A correlation in the four-colouring problem on the Lieb lattice

The infinite Lieb lattice has sites A, B and C in each cell (x,y). The bonds are A–B, A–B(−1,0), A–C, A–C(0,−1) and their translates, where a bare letter means cell 0. Each site has one of the colours a, b, c, d, and δᵢⱼ is 1 for equal colours and 0 otherwise. The Boltzmann weight has a factor (1 − δᵢⱼ) for each bond. Bound ⟨δᵢⱼ⟩ on sites B and C, averaged over the lattice's symmetries, in any periodic Gibbs state.

Bounds are rounded outwards (lower ones down, upper ones up), and the gaps between them come from the printed numbers.

Averaging over lattice symmetries and permuting the colours keeps a state Gibbs. In a Gibbs state any finite set of free sites has Boltzmann probabilities given its boundary (the Dobrushin–Lanford–Ruelle equations), but the boundary's distribution is unknown. So any quantity's average lies between its least and greatest conditional mean, and terms that average to zero by symmetry may be added to it first. The tables give these conditional means, with one boundary state for each distinct row of means, and in each ⟨X⟩ is the wanted average. Boundary states that break an exclusion, or leave the free sites no allowed state, cannot occur and are left out.

Let site 0 = A be free, with the boundary 1 = B, 2 = B(−1,0), 3 = C, 4 = C(0,−1). Take X = (δ₁₃ + δ₁₄ + δ₂₃ + δ₂₄)/4.
boundary | odds a:b:c:d | X
aaaa | 0:1:1:1 | 1
aaab | 0:0:1:1 | 1/2
aabb | 0:0:1:1 | 0
abac | 0:0:0:1 | 1/4
X is least at aabb, so ⟨X⟩ ≥ 0. X is greatest at aaaa, so ⟨X⟩ ≤ 1.

Let sites 0 = B(−1,0) and 1 = A be free, with the boundary 2 = A(−1,0), 3 = B, 4 = C, 5 = C(0,−1). Take X = (δ₀₄ + δ₀₅)/2, Y = δ₀₃, V = δ₄₅ and W = (δ₃₄ + δ₃₅)/2. By symmetry ⟨Y⟩ = ⟨V⟩ and ⟨X⟩ = ⟨W⟩.
boundary | odds ab:ac:ad:ba:bc:bd:ca:cb:cd:da:db:dc | X | Y | V | W | X − (1/4)(Y − V) | X + (1/11)(Y − V) − (1/9)(X − W)
aaaa | 0:0:0:0:1:1:0:1:1:0:1:1 | 0 | 0 | 1 | 1 | 0.250 | 0.020
aaab | 0:0:0:0:1:1:0:0:1:0:0:1 | 1/4 | 0 | 0 | 1/2 | 0.250 | 0.278
aabb | 0:0:0:0:1:1:0:0:1:0:0:1 | 1/2 | 0 | 1 | 0 | 0.750 | 0.354
aabc | 0:0:0:0:0:1:0:0:1:0:0:0 | 1/2 | 0 | 0 | 0 | 0.500 | 0.444
abaa | 0:0:0:0:1:1:0:0:1:0:0:1 | 0 | 1/2 | 1 | 0 | 1/8 | −0.045
abab | 0:0:0:0:1:1:0:0:1:0:0:1 | 1/4 | 1/2 | 0 | 1/2 | 1/8 | 0.323
abac | 0:0:0:0:0:1:0:0:1:0:0:0 | 1/4 | 1/2 | 0 | 0 | 1/8 | 0.268
abbb | 0:0:0:1:1:1:1:0:1:1:0:1 | 3/7 | 3/7 | 1 | 1 | 0.571 | 0.440
abbc | 0:0:0:1:0:1:1:0:1:1:0:0 | 2/5 | 2/5 | 0 | 1/2 | 0.300 | 443/990
abcc | 0:0:0:1:0:1:1:0:1:1:0:0 | 2/5 | 2/5 | 1 | 0 | 0.550 | 0.301
abcd | 0:0:0:1:0:0:1:0:0:1:0:0 | 1/3 | 1/3 | 0 | 0 | 0.250 | 0.327
X − (1/4)(Y − V) is least at abaa, abab and abac, so ⟨X⟩ ≥ 1/8. X + (1/11)(Y − V) − (1/9)(X − W) is greatest at abbc, so ⟨X⟩ ≤ 443/990.

Let sites 0 = C(0,−1), 1 = B(−1,0) and 2 = A be free, with the boundary 3 = A(0,−1), 4 = A(−1,0), 5 = B, 6 = C. Take X = δ₀₁, Y = (δ₀₅ + δ₁₆)/2 and V = (δ₀₅ + δ₁₆ + δ₅₆)/3. By symmetry ⟨X⟩ = ⟨Y⟩ and ⟨X⟩ = ⟨V⟩.
boundary | X | Y | V | X − (1/13)(X − Y) + (1/9)(X − V) | X − (3/5)(X − Y) + (1/11)(X − V)
aaaa | 1/2 | 0 | 1/3 | 0.480 | 0.215
aaab | 1/2 | 1/4 | 1/6 | 0.518 | 0.380
aabb | 7/17 | 7/17 | 31/51 | 0.390 | 0.394
aabc | 5/13 | 5/13 | 10/39 | 0.399 | 170/429
abaa | 2/7 | 3/14 | 10/21 | 0.259 | 0.226
abab | 1/4 | 0 | 0 | 121/468 | 0.123
abac | 3/10 | 1/5 | 2/15 | 0.311 | 0.255
abba | 1/4 | 1/2 | 1/3 | 0.260 | 0.392
abbc | 3/10 | 9/20 | 3/10 | 0.312 | 0.390
abcc | 5/16 | 7/16 | 5/8 | 0.287 | 0.359
abcd | 1/3 | 5/12 | 5/18 | 0.346 | 0.388
X − (1/13)(X − Y) + (1/9)(X − V) is least at abab, so ⟨X⟩ ≥ 121/468. X − (3/5)(X − Y) + (1/11)(X − V) is greatest at aabc, so ⟨X⟩ ≤ 170/429.

Using every such identity gives a linear program for the boundary states' probabilities. Each row below adds one set of free sites, which replaces any that it contains. Gaps are relative to |⟨δᵢⱼ⟩ − 1/4|, the distance from random states, which is 0.0820 at the last row's midpoint.
region added | unknowns | ⟨δᵢⱼ⟩ ≥ | ⟨δᵢⱼ⟩ ≤ | gap | time
each single site | 8 | 0.000 | 1.000 | 1220% | <0.01 s
B(−1,0), A | 11 | 0.166 | 0.396 | 280% | <0.01 s
C(0,−1), B(−1,0), A | 11 | 0.291 | 0.396 | 128% | <0.01 s
B(−1,0), A, B | 20 | 0.291 | 0.396 | 128% | 0.02 s
C(0,−1), B(−1,0), A, B | 11 | 0.291 | 0.396 | 128% | 0.01 s
C(0,−1), B(−1,0), A, B, C | 7 | 0.291 | 0.396 | 128% | <0.01 s
C(0,−1), B(−1,0), A, B, C, A(0,1) | 107 | 0.317 | 0.347 | 37% | 2 s

In row 6, the range is [0.291, 0.396] from one region and its own symmetries alone, the same with identities between single sites and the same with those between pairs.